Eight protons and eight neutrons in the 0g9/2 shell with a Gaussian force: bounds on the lowest I = 6, T = 0 level

Eight protons and eight neutrons occupy one j = 9/2 orbit, a finite basis of 20 states, as in the simplest model of ⁹⁶Cd on a ⁸⁰Zr core. In MeV,
H = −2 n₀ − 0.77 n₁ − 0.64 n₂ − 0.81 n₃ − 0.18 n₄ − 0.76 n₅ + 0.02 n₆ − 1.01 n₇ + 0.17 n₈ − 2.84 n₉,
where n_J counts the pairs of angular momentum J = 0, …, 9 (isospin 1 for even J, 0 for odd). The pair energies come, scaled and rounded, from an attraction ∝ exp(−r²/μ²) in even partial waves, and a repulsion half as strong in odd ones, with μ = 1 in units of the oscillator length. Bound E, the lowest of the seven levels with total spin I = 6 and isospin T = 0.

Bounds are rounded outwards (lower ones down, upper ones up), and the certificate's collected terms down. Gaps and percentages come from the printed numbers.

⟨H⟩ depends only on the mean n_J ≥ 0, so minimizing it under any conditions that every state obeys bounds E from below. There are 16·15/2 = 120 pairs, so E ≥ 120·(−2.84) = −340.8. Written as a sum over pairs, T² fixes Y = n₀ + n₂ + n₄ + n₆ + n₈ at T(T + 1)/2 + 3·16·14/8 = 84. Likewise I² fixes X = 2 n₁ + 6 n₂ + 12 n₃ + 20 n₄ + 30 n₅ + 42 n₆ + 56 n₇ + 72 n₈ + 90 n₉ at I(I + 1) + 16·14·j(j + 1) = 42 + 5544 = 5586. These sum rules give −199.54, at n₀ = 617/12, n₈ = 391/12 and n₉ = 36.

The square of the rank-k multipole operator (k = 2, …, 9) can't be negative. Recoupled into pairs, it is G_k = 16 + 2 Σ R_k(J) n_J ≥ 0, with R_k(J) = −10(−1)^J{9/2 9/2 J; 9/2 9/2 k} (a 6j symbol). The isovector one (k ≥ 1) is G′_k = 48 + 2 (Σ_(J even) − 3 Σ_(J odd)) R_k(J) n_J ≥ 0. The four holes form pairs too. In a channel of w = 2J + 1 (singlet) or 3(2J + 1) (triplet) states, reordering the operators counts h_J = n_J + w(1 − 2·16/20) ≥ 0 of them, so n₀ ≥ 9/5, n₁ ≥ 9/5, n₂ ≥ 9, n₃ ≥ 21/5, n₄ ≥ 81/5, n₅ ≥ 33/5, n₆ ≥ 117/5, n₇ ≥ 9, n₈ ≥ 153/5 and n₉ ≥ 57/5. The SO(5) quasi-spin Casimir gives n₀ = [(16 − v)(10 − v)/4 + t(t + 1)]/10 at seniority v and reduced isospin t. State counting allows (v, t) = (2, 1) and (4, 0), with n₀ = 3 and 9/5, so n₀ ≤ 3.

Of these 28 inequalities the minimum violates 17. Each step imposes the violated one that raises the bound most. Only the closest runners-up are named, and bounds come from the unrounded minima.
1. G₉ = 16 − (92378 n₀ − 75582 n₁ + 50388 n₂ − 27132 n₃ + 11628 n₄ − 3876 n₅ + 969 n₆ − 171 n₇ + 19 n₈ − n₉)/46189 is −86.8 there. Imposing G₉ ≥ 0 gives E ≥ −113.27, at n₀ ≈ 1.20, n₄ ≈ 51.44, n₆ ≈ 31.36 and n₉ = 36. In its place, G′₃ (which was −150) would give −131.40, G′₁ (which was −202) would give −132.49 and n₀ ≤ 3 would give −137.26.
2. G′₂ = 48 + (66 n₀ − 174 n₁ + 43 n₂ − 69 n₃ + n₄ + 57 n₅ − 32 n₆ + 96 n₇ − 12 n₈ − 108 n₉)/33 is −96.3 there. Imposing G′₂ ≥ 0 gives E ≥ −87.92, at n₀ ≈ 0.0728, n₄ ≈ 63.12, n₇ ≈ 12.18, n₈ ≈ 20.80 and n₉ ≈ 23.82. In its place, n₇ ≥ 9 would give −97.47, n₅ ≥ 33/5 would give −100.95 and G₇ (which was −31) would give −104.51.
3. G′₁ = 48 − (198 n₀ − 570 n₁ + 174 n₂ − 450 n₃ + 118 n₄ − 234 n₅ + 30 n₆ + 78 n₇ − 90 n₈ + 486 n₉)/99 is −135 there. Imposing G′₁ ≥ 0 gives E ≥ −81.61, at n₀ ≈ 11.69, n₁ ≈ 9.26, n₄ ≈ 30.98, n₇ ≈ 12.79, n₈ ≈ 41.33 and n₉ ≈ 13.95. In its place, G₈ (which was −38) would give −82.26.
4. Imposing n₀ ≤ 3 gives E ≥ −75.08, at n₀ = 3, n₁ ≈ 9.64, n₂ ≈ 19.41, n₄ ≈ 18.38, n₇ ≈ 11.80, n₈ ≈ 43.22 and n₉ ≈ 14.56. In its place, G₅ (which was −21) would give −76.41.
5. Imposing n₆ ≥ 117/5 gives E ≥ −71.90, at n₀ = 3, n₁ ≈ 8.67, n₂ ≈ 21.13, n₄ ≈ 2.69, n₆ = 117/5, n₇ ≈ 14.32, n₈ ≈ 33.78 and n₉ ≈ 13.02. In its place, G′₄ (which was −62) would give −71.98.
6. Imposing n₄ ≥ 81/5 gives E ≥ −70.42, at n₀ = 3, n₁ ≈ 2.88, n₂ ≈ 10.49, n₄ = 81/5, n₅ ≈ 15.53, n₆ = 117/5, n₇ ≈ 1.89, n₈ ≈ 30.91 and n₉ ≈ 15.70. In its place, G₃ (which was −40) would give −70.77.
7. Imposing n₇ ≥ 9 gives E ≥ −69.36, at n₀ = 3, n₁ ≈ 0.165, n₂ ≈ 10.49, n₃ ≈ 9.24, n₄ = 81/5, n₅ ≈ 3.47, n₆ = 117/5, n₇ = 9, n₈ ≈ 30.91 and n₉ ≈ 14.12. In its place, G′₃ (which was −27) would give −69.42.
8. Imposing n₅ ≥ 33/5 gives E ≥ −68.58, at n₀ = 3, n₁ ≈ 4.00, n₂ ≈ 10.49, n₃ ≈ 2.51, n₄ = 81/5, n₅ = 33/5, n₆ = 117/5, n₇ = 9, n₈ ≈ 30.91 and n₉ ≈ 13.89. In its place, G′₅ (which was −15) would give −69.02.
9. Imposing n₃ ≥ 21/5 gives E ≥ −68.25, at n₀ = 3, n₁ ≈ 2.50, n₂ ≈ 10.49, n₃ = 21/5, n₄ = 81/5, n₅ = 33/5, n₆ = 117/5, n₇ = 9, n₈ ≈ 30.91 and n₉ ≈ 13.70. In its place, G₃ (which was −1.9) would give −68.33.
Now all 28 hold, and G₉ and G′₂ are no longer tight. For a certificate, subtract the conditions with rounded multipliers, collect terms, and give all 120 pairs the lowest coefficient:
H ≥ H − 0.22148 G′₁ − 1.2864 (3 − n₀) − 0.21818 h₆ − 0.28818 h₄ − 1.0302 h₇ − 0.66864 h₅ − 0.19523 h₃ − 1.7812 (Y − 84) − 0.0033239 (X − 5586)
≥ 177.97658 − 2.05184 n₀ − 2.05184 n₁ − 2.05188 n₂ − 2.05185 n₃ − 2.05188 n₄ − 2.05186 n₅ − 2.05187 n₆ − 2.05184 n₇ − 2.05187 n₈ − 2.05189 n₉
≥ 177.97658 − 120·2.05189 ≥ −68.26. The unrounded certificate, which isn't printed, proves the stronger −68.25.
Leaving out one group at a time, the linear program falls to −70.20 without the hole pairs, to −69.36 without seniority and to −68.99 without the G′_k, and can spare the even-rank G_k or the odd-rank G_k.

Trial states in this sector bound E from above. One of greatest G₂, with n_J ≈ 1.99, 2.02, 10.24, 4.71, 17.47, 6.84, 23.68, 9.04, 30.61, 13.38, gives E ≤ −65.72. The best I = 6, T = 0 vector in 85 determinants (50 ms), with n_J ≈ 2.29, 2.08, 9.98, 4.61, 17.18, 6.87, 23.92, 9.18, 30.63, 13.25, gives E ≤ −65.83. The best vector's excess of 2.43 MeV over −68.26 comes from the certificate's terms (multiplier times value in the unrounded state), led by 1.2864·0.712 for (3 − n₀) (38%), 0.22148·2.92 for G′₁ (27%), 0.28818·0.984 for h₄ (12%), 1.0302·0.181 for h₇ (8%) and 0.66864·0.271 for h₅ (7%).

For O of the form a†a†a† (T1) or a†a†a (T2), the three-body terms of O†O + OO† ≥ 0 cancel, which leaves 49 matrix conditions on the n_J, of size ≤ 10. Step 9 violates six, above all T2 at rank 7/2 and isospin 3/2. With all 49, a minimum (uncertified) has n_J ≈ 3.00, 2.39, 10.28, 4.49, 16.20, 6.60, 23.40, 9.01, 31.12, 13.51.
conditions | E ≥ | gap | time
sum rules | −199.54 | 4384% | <1 ms
linear program | −68.25 | 79% | 6 ms
+ T1 | −68.25 | 79% | 30 ms
+ T2 | −67.70 | 61% | 90 ms
Gaps to the upper bound are shares of the 3.05 MeV of binding below −62.78, the mean energy of all T = 0 states. So −67.70 ≤ E ≤ −65.83 MeV, with the lower bound from the T2 row, whose own certificate isn't printed.

Adding ⟨H⟩ ≤ −65.83 and extremizing each n_J encloses its mean in the true lowest state.
J | linear program | + T1, T2
0 | 1.80 to 3.00 | 1.80 to 3.00
1 | 1.80 to 3.20 | 1.80 to 3.01
2 | 9.00 to 11.80 | 9.00 to 11.61
3 | 4.20 to 5.75 | 4.20 to 5.68
4 | 16.20 to 18.76 | 16.20 to 18.63
5 | 6.60 to 8.24 | 6.60 to 7.77
6 | 23.40 to 25.35 | 23.40 to 25.07
7 | 9.00 to 11.04 | 9.00 to 10.42
8 | 30.60 to 31.87 | 30.60 to 31.82
9 | 12.36 to 13.71 | 12.56 to 13.52